The one-dimensional exponential model of H₅²⁺

Three electrons on a continuous line repel by w(r) = exp(−r/3), in atomic units. Fixed nuclei of charges 1, 1, 1, 1 and 1 at x = −5, −3.5, −0.5, 2.5 and 5 attract each with v(x) = −exp(−|x + 5|/3) − exp(−|x + 3.5|/3) − exp(−|x + 0.5|/3) − exp(−|x − 2.5|/3) − exp(−|x − 5|/3). E is the lowest doublet, and E′ the second doublet. Nuclear repulsion is not included.

Bounds, including those on v, orbital energies and Onsager's cost, are rounded outwards (lower ones down, upper ones up). Gaps and the percentage recovered come from the printed numbers.

Cutting the line at ±12 with Neumann conditions can only lower E, and v ≥ −0.189 outside. With one, two or three electrons out there, their repulsion dropped and the rest bounded as below, the energy is at least −3.506 − 0.189 = −3.695, −1.929 − 2 × 0.189 = −2.307 or −3 × 0.189 = −0.567. So a lower bound for |x| < 12 holds on the whole line, up to −3.695.

At the nuclei, v(−5) = −1 − exp(−0.5) − exp(−1.5) − exp(−2.5) − exp(−10/3) = −1.947, v(−3.5) = −exp(−0.5) − 1 − exp(−1) − exp(−2) − exp(−17/6) = −2.169, v(−0.5) = −exp(−1.5) − exp(−1) − 1 − exp(−1) − exp(−11/6) = −2.119, v(2.5) = −exp(−2.5) − exp(−2) − exp(−1) − 1 − exp(−5/6) = −2.020 and v(5) = −exp(−10/3) − exp(−17/6) − exp(−11/6) − exp(−5/6) − 1 = −1.689. Inside the cuts, orbitals 1 to 4 have energies of at least −1.929, −1.793, −1.625, −1.378. Dropping w gives E ≥ −2 × 1.929 − 1.793 = −5.651.

Onsager: w is positive definite, so the three electrons with countercharges 0.4, 0.7, 0.6, 0.6 and 0.4 at −5, −3.5, −0.5, 2.5 and 5 have energy ≥ 0, self-terms included. In place of their repulsion, v becomes −0.6 exp(−|x + 5|/3) − 0.3 exp(−|x + 3.5|/3) − 0.4 exp(−|x + 0.5|/3) − 0.4 exp(−|x − 2.5|/3) − 0.6 exp(−|x − 5|/3), at a cost of ½(3 + 0.4² + 0.7² + 0.6² + 0.6² + 0.4²)w(0) + 0.28w(1.5) + 0.24w(2.5) + 0.78w(3) + 0.24w(4.5) + 0.24w(5.5) + 0.42w(6) + 0.24w(7.5) + 0.28w(8.5) + 0.16w(10) ≤ 3.017. The new levels inside the cuts give E ≥ −2 × 0.811 − 0.749 − 3.017 = −5.388, recovering 27% of w's effect (about 0.980).

A preliminary trial state gives E ≤ −4.67. Bazley's inequality w ≥ P[P(w + c)⁻¹P]⁻¹P − c holds for any projection P and shift c > 0. If P keeps the orbital products with energy under the cutoff −4.67 + 3c, all others stay at or above −4.67, and a finite matrix gives the bound. Projected singly, the pairs in the orbitals (1,1,2), even or odd under exchange, would trade means for harmonic means:
pair | number | ⟨w⟩ | 1/⟨1/(w + 0.1)⟩ − 0.1
(1,1) even | 1 | 0.560 | 0.457
(1,2) odd | 1.5 | 0.423 − 0.140 ≈ 0.283 | 0.229
(1,2) even | 0.5 | 0.423 + 0.140 ≈ 0.563 | 0.440
First order is about −5.651 + 0.560 + 1.5 × 0.283 + 0.5 × 0.563 ≈ −4.385. The cutoff −4.37 keeps 41 doublets and gives −4.672. The best trial state's main configurations in the first eight orbitals have these uncertified weights.
orbitals | energy | in that matrix's lowest state | in the best trial state
(1,1,2) | −2 × 1.929 − 1.793 = −5.651 | 0.4446 | 0.4416
(1,1,3) | −2 × 1.929 − 1.625 = −5.483 | 0.2179 | 0.2174
(1,2,3) | −1.929 − 1.793 − 1.625 = −5.347 | 0.1071 | 0.1061
(1,1,4) | −2 × 1.929 − 1.378 = −5.236 | 0.0979 | 0.0985
(2,2,3) | −2 × 1.793 − 1.625 = −5.211 | 0.0373 | 0.0386
(1,3,4) | −1.929 − 1.625 − 1.378 = −4.932 | 0.0235 | 0.0228
(2,3,3) | −1.793 − 2 × 1.625 = −5.043 | 0.0189 | 0.0193
all others | – | 0.0528 | 0.0557

Rayleigh–Ritz with walls at ±12 gives upper bounds, and gaps are relative to w's effect, 0.980.
c | cutoff | Neumann states | lower | upper | gap | time
0.1 | −4.37 | 41 | −4.6719 | −4.6700 | 0.19% | 40 ms
0.3 | −3.77 | 103 | −4.67131 | −4.67056 | 0.077% | 40 ms
0.7 | −2.57 | 379 | −4.67099 | −4.67069 | 0.031% | 0.12 s
1.5 | −0.17 | 1592 | −4.670839 | −4.670748 | 0.0093% | 2.6 s
So −4.670839 ≤ E ≤ −4.670748. The trial state has ⟨Σw⟩ ≈ 0.778 and largest natural occupations 1.761, 1.001, 0.224, 0.010, with 0.48, 0.78, 0.69, 0.66 and 0.39 electrons nearest to x = −5, −3.5, −0.5, 2.5 and 5.

The same method encloses the other state.
state | bound without w (inside the cuts) | main orbitals and weight | lower | upper | minus E
second doublet | −5.515 | (1,2,2), 43% | −4.620591 | −4.620490 | [0.050157, 0.050349]

Moving the five nuclei gives:
spacings | nuclear repulsion | that plus E | E′ − E
0.5, 2, 2, 1.5 | 4.0078 | [−1.95702, −1.95651] | [0.16414, 0.16509]
1, 2.5, 2.5, 2 | 3.1243 | [−2.12074, −2.12042] | [0.09281, 0.09336]
1.5, 3, 3, 2.5 | 2.4718084 | [−2.199031, −2.198939] | [0.050157, 0.050349]
2, 3.5, 3.5, 3 | 1.9793 | [−2.23246, −2.23231] | [0.02450, 0.02473]
3, 4.5, 4.5, 4 | 1.3047 | [−2.22977, −2.22971] | [0.00461, 0.00470]
So along this path the total has a local minimum between (1.5, 3, 3, 2.5) and (3, 4.5, 4.5, 4).